Two-dimensional OHe⁹⁺ at a bond length of 1, odd in x: a lower bound from the local energy, built term by term

An electron moves in the xz plane around two fixed nuclei on the z axis: A, of charge 8, at z = −0.5, and B, of charge 2, at z = 0.5. Its distances are a from A and b from B. E is the lowest level that is odd in x. In atomic units, without the constant Coulomb energy between A and B,
  H = −∇²/2 + V, with V = −8/a − 2/b.
A large variational calculation gives E ≈ −16.1917 (computed), and the continuum for this symmetry starts at 0. The task is to prove a lower bound without a basis set.

Use the elliptic coordinates λ = a + b and μ = a − b, and let p = λ² − μ², so that λ ≥ 1, −1 ≤ μ ≤ 1 and V = 12μ/p − 20λ/p. The lowest state is unique and has no nodes beyond those that its symmetry forces, so it is χ times a function of λ and μ, where χ = x. As ∇²χ = 0, ∇²(χf) = χΔf, where Δf = ∇²f + 2∇χ·∇f/χ. Then
  |∇λ|² = 4(λ² − 1)/p, |∇μ|² = 4(1 − μ²)/p, ∇λ·∇μ = 0, Δλ = 12λ/p, Δμ = −12μ/p.

The local energy of φ = χ exp(−S) is
  W = Hφ/φ = V + ΔS/2 − |∇S|²/2.
For any state ψ of this form, integration by parts gives ⟨ψ|H − W|ψ⟩ = ∫|∇ψ − ψ∇φ/φ|²/2 ≥ 0, so E ≥ inf W (Barta's inequality). Here S must be finite inside the region. It may have cusps, but no kink across a line, which would add a delta function to W. W is concave in the coefficients of S, so optimizing them is a convex problem with one constraint for each configuration, and only a few constraints are active. Adding a multiple of f to S changes W at the rate Δf/2 − ∇S·∇f. It can raise the best bound by at most its coefficient times the sum of these rates, weighted by the active constraints' Lagrange multipliers. Limits are for ε → 0⁺. Where W diverges, the constraint is that its leading coefficient is not negative, and the rates are those of that coefficient. The rates use the printed coefficients. Multipliers and optimized values are only computed. The multipliers add up to 1, apart from those where W diverges, and negligible ones are left out. “Proved” means that W ≥ the bound, with its denominators cleared, was verified rigorously for all configurations by Bernstein subdivision. Proved bounds are rounded down, and the gaps and their percentages come from the bounds and E as printed.

Start with S = αλ + βμ, for which
  W = −2α²(λ² − 1)/p − 2β²(1 − μ²)/p + 2(3α − 10)λ/p + 6(2 − β)μ/p.
With β = 2 and α = 3.34, E ≥ −22.4 is proved, which leaves a gap of 6.2 to the computed E.
At the optimum, the active constraints are:
  (1) λ = 2, μ = 1 (on the axis, 0.50 from B): W = −2α² + 4α − 2β − 28/3, multiplier 1
  (2) λ = 1, μ = ε − 1 (at A): εW → 3α + 3β − 16, multiplier 1.9
  (3) λ = 1 + ε, μ = 1 (at B): εW → 3α − 3β − 4, multiplier 1.2
Constraint (1) lies on μ = 1, where
  W = −2α² + 6(2 − β)/(λ² − 1) + 2(3α − 10)λ/(λ² − 1).

Each new term comes from a scan of simple ones, with constants sized from the variational wave function. Every candidate in turn is added, with all the coefficients roughly optimized, and one is picked by how much of the gap it closes, with a penalty for a long Δf. The other candidates shown are sampled afterwards, favouring those that gain, but leaving out any that beat it or nearly tie. Pairs of the candidates shown are tried too, though some may be skipped. A pair is kept only if it looks clearly better than those tried that include the term picked and have no tiny coefficient. The search also tries dropping a term that it added earlier, or changing any constant in it. These tries are reported only when they are adopted.

Round 1. About 30 candidates are tried for a term γf, including these:
  f = ln(5 + λ), Δf = (12λ/(5 + λ) − 4(λ² − 1)/(5 + λ)²)/p.
  f = ln(λ² + μ²), Δf = 16(1 + λ² + μ²)/(λ² + μ²)².
  f = μ²/λ, Δf = 4(2/λ − 2μ²/λ³ − 9μ²/λ)/p.
  f = ln(1.5 − μ), Δf = (12μ/(1.5 − μ) − 4(1 − μ²)/(1.5 − μ)²)/p.
With all the coefficients optimized again:
  f | rates at (1), (2), (3) | weighted sum | best γ | bound
  ln(5 + λ) | −1.38, 0.5, 0.5 | 0.17 | no gain (meaning under about 1% of what is left to gain)
  ln(λ² + μ²) | −8.8, 0, 0 | −8.8 | no gain
  μ²/λ | 0.84, −9, −9 | −27 | −0.46 | −17.13
  ln(1.5 − μ) | 4, −1.2, 6 | 8.9 | 0.89 | −16.28
Keep ln(1.5 − μ), so that S = αλ + βμ + γ ln(1.5 − μ).
With γ = 0.89, β = 2.99 and α = 2.73, E ≥ −16.284 is proved, which leaves a gap of 0.092.
At the optimum, the active constraints are:
  (1) λ = 1.31, μ = −0.76 (0.28 from A): multiplier 0.97
  (2) λ = 1.3, μ = 0.8 (0.25 from B): multiplier 0.03

Round 2. About 30 candidates are tried for a term δf, including these:
  f = ln(1.3 + μ), Δf = (4(μ² − 1)/(1.3 + μ)² − 12μ/(1.3 + μ))/p.
  f = ln(0.5 + λ), Δf = (12λ/(0.5 + λ) − 4(λ² − 1)/(0.5 + λ)²)/p.
  f = ln(2 + λ − μ), Δf = (12(λ + μ)/(2 + λ − μ) + 4(μ² − λ²)/(2 + λ − μ)²)/p.
  f = ln(2 + μ), Δf = (4(μ² − 1)/(2 + μ)² − 12μ/(2 + μ))/p.
With all the coefficients optimized again:
  f | rates at (1), (2) | weighted sum | best δ | bound
  ln(1.3 + μ) | −2.3, −3.5 | −2.3 | −0.0055 | −16.273
  ln(0.5 + λ) | −0.36, −0.27 | −0.36 | −0.17 | −16.219
  ln(2 + λ − μ) | −0.15, 2.6 | −0.068 | −0.49 | −16.255
  ln(2 + μ) | −0.36, −2.6 | −0.43 | −0.048 | −16.267
Keep ln(0.5 + λ), so that S = αλ + βμ + γ ln(1.5 − μ) + δ ln(0.5 + λ).
With δ = −0.17, γ = 0.88, β = 2.98 and α = 2.8252, E ≥ −16.22 is proved, which leaves a gap of 0.028.
At the optimum, the active constraints are:
  (1) λ = 1.47, μ = −0.76 (0.36 from A): multiplier 0.86
  (2) λ = 1, μ = −0.76 (between A and B, 0.12 from A): multiplier 0.13
  (3) λ = 1, μ = 0.78 (between A and B, 0.11 from B): multiplier 0.01
Constraint (2) lies on λ = 1, where
  W = 2(3α + 2δ − 10)/(1 − μ²) + 6(2 − β)μ/(1 − μ²) + 12γμ/((1 − μ²)(3 − 2μ)) − 8γ/(3 − 2μ)² − 2(β − 2γ/(3 − 2μ))².

Round 3. Try other constants in the term ln(1.5 − μ), written as ln(1 + k − μ):
  k = 0.1: −16.1968
  k = 0.2: −16.2002
  k = 1: −16.2764
  k = 3: −16.4082
Keep k = 0.1, so that S = αλ + βμ + γ ln(1.1 − μ) + δ ln(0.5 + λ).
With δ = −0.17, γ = 0.494, β = 2.8599 and α = 2.8225, E ≥ −16.1969 is proved, which leaves a gap of 0.0052.
At the optimum, the active constraints are:
  (1) λ = 1.47, μ = −0.77 (0.35 from A): multiplier 0.82
  (2) λ = 1, μ = −0.77 (between A and B, 0.12 from A): multiplier 0.13
  (3) λ = 1, μ = 0.4 (between A and B, 0.30 from B): multiplier 0.03
  (4) λ = 1.5, μ = 0.4 (0.55 from B): multiplier 0.02

Round 4. About 25 candidates are tried for a term ηf, including these:
  f = λμ, Δf = 0.
  f = μ/(5 + λ), Δf = (−12μ/(5 + λ) − 12λμ/(5 + λ)² + 8μ(λ² − 1)/(5 + λ)³)/p.
  f = 1/λ, Δf = −4(2/λ³ + 1/λ)/p.
  f = 1/λ², Δf = −24/(λ⁴p).
  f = μ³, Δf = 12(2μ − 5μ³)/p.
  f = μ²/λ.
  f = ln(3 − μ²), Δf = (8(4μ² − 1)/(3 − μ²) + 16(μ⁴ − μ²)/(3 − μ²)²)/p.
With all the coefficients optimized again:
  f | rates at (1), (2), (3), (4) | weighted sum | best η | bound
  λμ | 2.28, −10.4, −8.62, −7.81 | 0.10 | no gain
  μ/(5 + λ) | −0.015, 0.48, −2.0, −0.68 | −0.024 | no gain
  1/λ | 2.1, −15, −7.1, 1.7 | −0.41 | −0.010 | −16.1942
  1/λ² | 3.5, −29, −14, 2.7 | −1.3 | −0.0027 | −16.1943
  μ³ | −2.0, −7.5, −0.71, −0.28 | −2.6 | −0.00061 | −16.1954
  μ²/λ | 1.7, −6.2, −6.3, −1.1 | 0.38 | no gain
  ln(3 − μ²) | −0.48, −1.9, 1.7, 0.67 | −0.58 | −0.0023 | −16.1957
Keep 1/λ, so that S = αλ + βμ + γ ln(1.1 − μ) + δ ln(0.5 + λ) + η/λ.
With η = −0.01, δ = −0.203, γ = 0.494, β = 2.8597 and α = 2.83483, E ≥ −16.1943 is proved, which leaves a gap of 0.0026.

In all, S = 2.83483λ + 2.8597μ + 0.494 ln(1.1 − μ) − 0.203 ln(0.5 + λ) − 0.01/λ
gives E ≥ −16.1943. The gap is 0.042% of the first one, and 0.016% of the binding energy. Optimized, all the terms give −16.1942, and leaving out one that was added earlier would give:
  without ln(1.1 − μ): −22.2
  without ln(0.5 + λ): −16.2115